Is there a complete gap above band 1 of a hexagonal lattice with space group P622?

An atom in the infinite continuum has H = −∇² + V with

V = 2.5 [cos x + cos y + cos(x − y)] cos z + 0.8 [cos(3x − 2y) − cos(3x − y) − cos(2x − 3y) + cos(2x + y) + cos(x − 3y) − cos(x + 2y)] sin z.

The coordinates are the phases bᵢ·r of the cell's reciprocal basis, so ∇² = ∂x² + ∂x∂y + ∂y² + 1.5∂z², with energies in units of ħ²b₁²/2m. Reciprocal vectors G = (h, j, l) have integer entries, and |G|² = h² + hj + j² + 1.5l². Bound Δ = min E₂(k) − max E₁(k), over the whole Brillouin zone of the primitive cell.

Bounds are rounded outwards (lower ones down, upper ones up), and squared distances are rounded up. Percentages and bounds on Δ come from the printed numbers, unless marked “before rounding” or “by slope”.

Term by term V ≥ −(2.5×3 + 0.8×6) = −12.3, and subdividing the cell proves V ≥ v = −7.51.

Symmetry and time reversal leave 1/24 of the zone, a polyhedron with corners Γ = (0, 0, 0), M = (1/2, 0, 0), K = (1/3, 1/3, 0), A = (0, 0, 1/2), L = (1/2, 0, 1/2) and H = (1/3, 1/3, 1/2), where |k|² ≤ 17/24. Plane waves up to a cutoff give upper bounds. On the rest H(k) ≥ d(G) = (|G| − |k|max)² − 7.51. If every d exceeds −0.7, subtracting Σ V|G⟩⟨G|V/(d + 0.7) over them (Schur) gives a lower matrix, whose levels below −0.7 are lower bounds at every k. Where a coarse search puts the edges, the two matrices give:

G² up to | waves | least d | E₁ at H | E₂ at Γ
3 | 27 | (√4 − 0.842)² − 7.51 ≈ −6.2 | ≤ −1.78, no lower bound | ≤ −0.62, no lower bound
6 | 59 | (√7 − 0.842)² − 7.51 ≈ −4.3 | ≤ −2.28, no lower bound | ≤ −0.80, no lower bound
10.5 | 149 | (√12 − 0.842)² − 7.51 ≈ −0.6 | [−25.41, −2.78] | [−23.01, −0.93]
16.5 | 271 | (√17.5 − 0.842)² − 7.51 ≈ 3.7 | [−2.901, −2.857] | [−0.9600, −0.9512]
22.5 | 451 | (√24 − 0.842)² − 7.51 ≈ 8.9 | [−2.8737, −2.8688] | [−0.95443, −0.95343]

With 451 waves, the symmetry points and corners show that Δ ≤ −0.95 + 2.88 = 1.93:

k | levels for V = 0 | E₁ | E₂
Γ | 0, 1 (×6) | [−2.88, −2.87] | [−0.96, −0.95]
M | 1/4 (×2) | [−2.88, −2.87] | [−0.93, −0.92]
K | 1/3 (×3) | [−2.88, −2.87] | [−0.88, −0.86]
A | 3/8 (×2) | [−2.88, −2.86] | [−0.94, −0.93]
L | 5/8 (×4) | [−2.88, −2.86] | [−0.84, −0.82]
H | 17/24 (×6) | [−2.88, −2.86] | [−0.77, −0.76]

In between, use that H(k) − |k|² is affine in k. Cut the domain into eight cells and freeze the lowest state of each centre. Its energy is at least E₁ and convex in k, so the corners prove E₁ ≤ −2.70:

corners (worst 6 cells) | top Ritz value there
(1/6, 1/6, 1/4), M, K, H | −2.82, −2.78, −2.80, −2.70
(1/6, 1/6, 1/4), M, L, H | −2.82, −2.71, −2.80, −2.77
(1/4, 0, 1/4), M, L, (1/6, 1/6, 1/4) | −2.85, −2.76, −2.75, −2.84
(1/6, 1/6, 1/4), A, L, H | −2.81, −2.75, −2.81, −2.79
Γ, A, (1/4, 0, 1/4), (1/6, 1/6, 1/4) | −2.76, −2.75, −2.85, −2.84
Γ, M, K, (1/6, 1/6, 1/4) | −2.75, −2.81, −2.79, −2.81

For E₂, cut the domain afresh, and in each cell add to the lower matrix a large multiple of the projector on the centre's lowest state. That has rank one, so the least eigenvalue μ is still at most E₂. For any point c, μ − |k − c|² is concave in k, so its least value at the corners bounds the whole cell. With rounded entries this gives E₂ ≥ −1.05:

corners (worst 6 cells) | μ there | c | squared distance to c | least difference
Γ, A, (1/4, 0, 1/4), (1/6, 1/6, 1/4) | −0.96, −0.94, −0.93, −0.93 | (0, 0, 0.24) | 0.09, 0.11, 0.07, 0.09 | −1.05
Γ, M, (1/4, 0, 1/4), (1/6, 1/6, 1/4) | −0.96, −0.96, −0.93, −0.92 | (0.25, 0.01, 0.01) | 0.07, 0.07, 0.09, 0.11 | −1.03
Γ, M, K, (1/6, 1/6, 1/4) | −0.96, −0.95, −0.91, −0.92 | (0.2, 0.09, 0) | 0.07, 0.08, 0.11, 0.10 | −1.03
(1/4, 0, 1/4), M, L, (1/6, 1/6, 1/4) | −0.93, −0.94, −0.84, −0.92 | (0.46, 0.02, 0.18) | 0.06, 0.05, 0.16, 0.08 | −1.00
(1/6, 1/6, 1/4), M, K, H | −0.93, −0.94, −0.88, −0.77 | (0.4, 0.1, 0.16) | 0.06, 0.05, 0.09, 0.22 | −0.99
(1/6, 1/6, 1/4), M, L, H | −0.93, −0.93, −0.84, −0.78 | (0.43, 0.05, 0.19) | 0.06, 0.06, 0.15, 0.21 | −0.99

Conversely, E₁ ≥ −2.8737 at H and E₂ ≤ −0.95343 at Γ, so Δ ≤ 1.92027. The slack is the distance to that, as a share of its size. Now bisect the worst cell repeatedly, each half keeping its parent's bound if that is better. Here the corner values and distances aren't rounded. For comparison, the last column uses only that √(E + 7.51) has slope at most 1 in k, with at least as many cells.

cells | max E₁ ≤ | min E₂ ≥ | Δ ≥ | slack | time | Δ ≥, by slope
3 + 3 | −2.59 | −1.09 | 1.50 | 22% | 1.5 s | −3.03
8 + 8 | −2.70 | −1.05 | 1.65 | 14% | 5.3 s | −1.83
40 + 40 | −2.812 | −0.968 | 1.844 | 4.0% | 29 s | −0.29
200 + 200 | −2.854 | −0.955 | 1.899 | 1.1% | 170 s | 0.76
800 + 200 | −2.863 | −0.955 | 1.908 | 0.64% | 240 s | 1.18

So 1.908 ≤ Δ ≤ 1.92027, and the gap is complete. Before rounding, the cutoff's uncertainty in the two levels behind the upper bound makes up 53% of this interval. The cells that could still hold the edges are too spread out to locate them.

The same proof at other depths gives:

V scaled by | max E₁ | min E₂ | Δ
0.25 | [0.20, 0.22] | [0.16, 0.17] | [−0.06, −0.03]
0.5 | [−0.65, −0.62] | [−0.09, −0.07] | [0.53, 0.58]
0.75 | [−1.70, −1.67] | [−0.51, −0.49] | [1.16, 1.21]
1 | [−2.8737, −2.863] | [−0.955, −0.95343] | [1.908, 1.92027]

The gap opens between 0.25 and 0.5 times this depth.